The vertical singlet–triplet gap of nitrate, by partitioning

Nitrate, NO₃⁻, is trigonal planar, in the yz plane with one bond along z. It has N–O = 1.25 Å. Ĥ is the Coulomb Hamiltonian of 24 electrons (8 more are frozen) in 14 orbitals: 3a₁′² 2e′⁴ 4a₁′² 1a₂″² 3e′⁴ 4e′⁴ 1e″⁴ 1a₂′² of Hartree–Fock (RHF) in aug-cc-pVDZ, and the lowest 2 of the 4 virtual combinations closest to the STO-3G space. Its rounded integrals define a finite-basis problem, not the continuum one. Energies are in mEh, with totals counted from E(RHF) = −278.975 Eh. The Fock levels are 3a₁′ −1409 (54% on O), 2e′ −1151 (71% on O), 4a₁′ −643 (86% on O), 1a₂″ −517 (51% on N), 3e′ −516 (78% on O), 4e′ −296 (99% on O), 1e″ −243 (100% on O), 1a₂′ −227 (100% on O), 2a₂″ 399 (51% on O) and 5a₁′ 770 (60% on O). Percentages are uncertified weights of orbitals on sets of like atoms and, below, of vectors in excitations i → a of the RHF determinant (only the largest are listed). The active orbitals are then relaxed to minimize the mean energy of the two states below (CASSCF), and keep their names.

Bound G = E(triplet) − E(singlet) between the lowest states of each spin in these orbitals (labels in C₂v), from growing sets of perturbatively selected configurations. Bounds are rounded outwards. Widths are taken from the printed bounds; other table entries, intermediate steps and diagnostics use unrounded values.

As an exception, the bounds on G come from the printed bounds on the two energies. The Ritz bound U is rounded up.

Each set starts from the heaviest configuration in its spin's lowest state, as found by an untimed diagonalization. The kept configurations give a Ritz bound U, with residual r. Replacing Ĥ's block among the others by anything smaller gives a lower bound, as a small Schur complement. Two choices are a flat floor q, and a scaled diagonal U + κ(D − U), with D each configuration's mean energy. The best q and κ are found from that whole block, and proved by Cholesky factorizations. For small r, the scaled bound is usually about U − e₂/κ, where e₂ = Σr²/(D − U) is the second-order correction.

The singlet (861 ¹A₁ states) starts from RHF's occupations. Its largest second-order terms are 19.5 (1e″² → 2a₂″²), 12.2 (1a₂″² → 2a₂″²) and 8.72 (4e′ 1e″ → 2a₂″ 5a₁′). With a residual norm of 379.14 and q = 205, the flat bound is 107.34 − √(97.66² + 379.14²) ≈ −284.2.
kept | ms | U | ‖r‖ | q | flat bound | e₂ | κ | scaled bound | state that limits κ
1 | 340 | 9.7 | 379 | 205 | −284.2 | 95.7 | 0.39 | −170.2 | 73% 1e″ → 2a₂″
6 | 360 | −21.9 | 316 | 230 | −238.3 | 51.8 | 0.47 | −120.6 | 73% 1e″ → 2a₂″
20 | 350 | −49.1 | 240 | 344 | −166.3 | 23.6 | 0.50 | −95.5 | 54% 1a₂′² → 2a₂″²
65 | 350 | −70.3 | 94.4 | 492 | −90.2 | 3.15 | 0.57 | −76.6 | 28% 4e′ 1a₂′ → 2a₂″²
168 | 420 | −73.0 | 43.7 | 554 | −76.8 | 0.571 | 0.60 | −74.1 | 39% 4e′ 1a₂′ → 2a₂″²
387 | 800 | −73.647 | 10.5 | 1275 | −73.737 | 0.0299 | 0.66 | −73.697 | 13% 3e′² 4e′² → 2a₂″² 5a₁′²
With 168 kept, the scaled bound is 0.42 under the uncertified −73.679, and the flat one 3.1. Plain U − e₂ is no bound: with 20 kept it gives −72.7, above that −73.679.

The triplet (1026 ³A₂ states) starts from 1a₂′ → 2a₂″. Left outside is a state that is 91% 4e′ → 2a₂″, too low for a useful κ. With a residual norm of 373.84 and q = 161, the flat bound is 175.59 − √(14.59² + 373.84²) ≈ −198.6.
kept | ms | U | ‖r‖ | q | flat bound | e₂ | κ | scaled bound | state that limits κ
1 | 290 | 190.2 | 374 | 161 | −198.6 | – | – | – | 91% 4e′ → 2a₂″
8 | 570 | 146.6 | 318 | 373 | −112.6 | 55.4 | 0.46 | 18.4 | 57% 1e″ 1a₂′ → 2a₂″²
22 | 560 | 131.1 | 284 | 431 | −54.6 | 39.1 | 0.51 | 53.1 | 71% 1e″ 1a₂′ → 2a₂″²
74 | 550 | 106.7 | 190 | 628 | 38.1 | 14.4 | 0.59 | 81.7 | 47% 1e″ → 5a₁′
198 | 620 | 94.4 | 90.5 | 631 | 73.5 | 2.85 | 0.59 | 89.0 | 47% 1e″ → 5a₁′
464 | 1300 | 91.45 | 27.6 | 1035 | 90.54 | 0.231 | 0.66 | 91.07 | 13% 3e′ 4e′ 1e″ 1a₂′ → 2a₂″² 5a₁′²
With 198 kept, the scaled bound is 2.2 under the uncertified 91.190, and the flat one 18. Plain U − e₂ is no bound: with 22 kept it gives 92.0, above that 91.190. Ignoring the signs outside the kept 198, as Gershgorin's discs do, would cut κ from 0.59 to −0.39.

Factorizations show that no other symmetry of either spin in this space falls below its bound. Row by row, with the better lower bound, G lies in [−208.3, 360.4], [40.3, 267.2], [102.2, 226.6], [152.0, 183.3], [162.0, 168.5] and [164.717, 165.147]. The last is [4.482, 4.494] eV, with a width of 0.26% of the uncertified |G| = 164.9 mEh. In this space the singlet is lower, as row 2 is the first to show.

Varying N–O, with new orbitals and about 45% kept:
N–O | singlet | energy | triplet | energy | G
1.10 Å | ¹A₁, 97% RHF's occupations | [55.007, 55.023] | ³A₂, 95% 1a₂′ → 2a₂″ | [280.03, 280.16] | [225.007, 225.153]
1.25 Å | ¹A₁, 93% RHF's occupations | [−73.697, −73.647] | ³A₂, 82% 1a₂′ → 2a₂″ | [91.07, 91.45] | [164.717, 165.147]
1.50 Å | ¹A₁, 75% RHF's occupations | [74.169, 74.258] | ³A₂, 45% 4e′ → 2a₂″ | [147.25, 147.88] | [72.992, 73.711]
1.70 Å | ¹A₁, 42% RHF's occupations | [212.71, 212.82] | ³A₂, 40% 4e′ → 2a₂″ | [243.01, 243.64] | [30.19, 30.93]

So G falls at each step from 1.10 Å to 1.70 Å.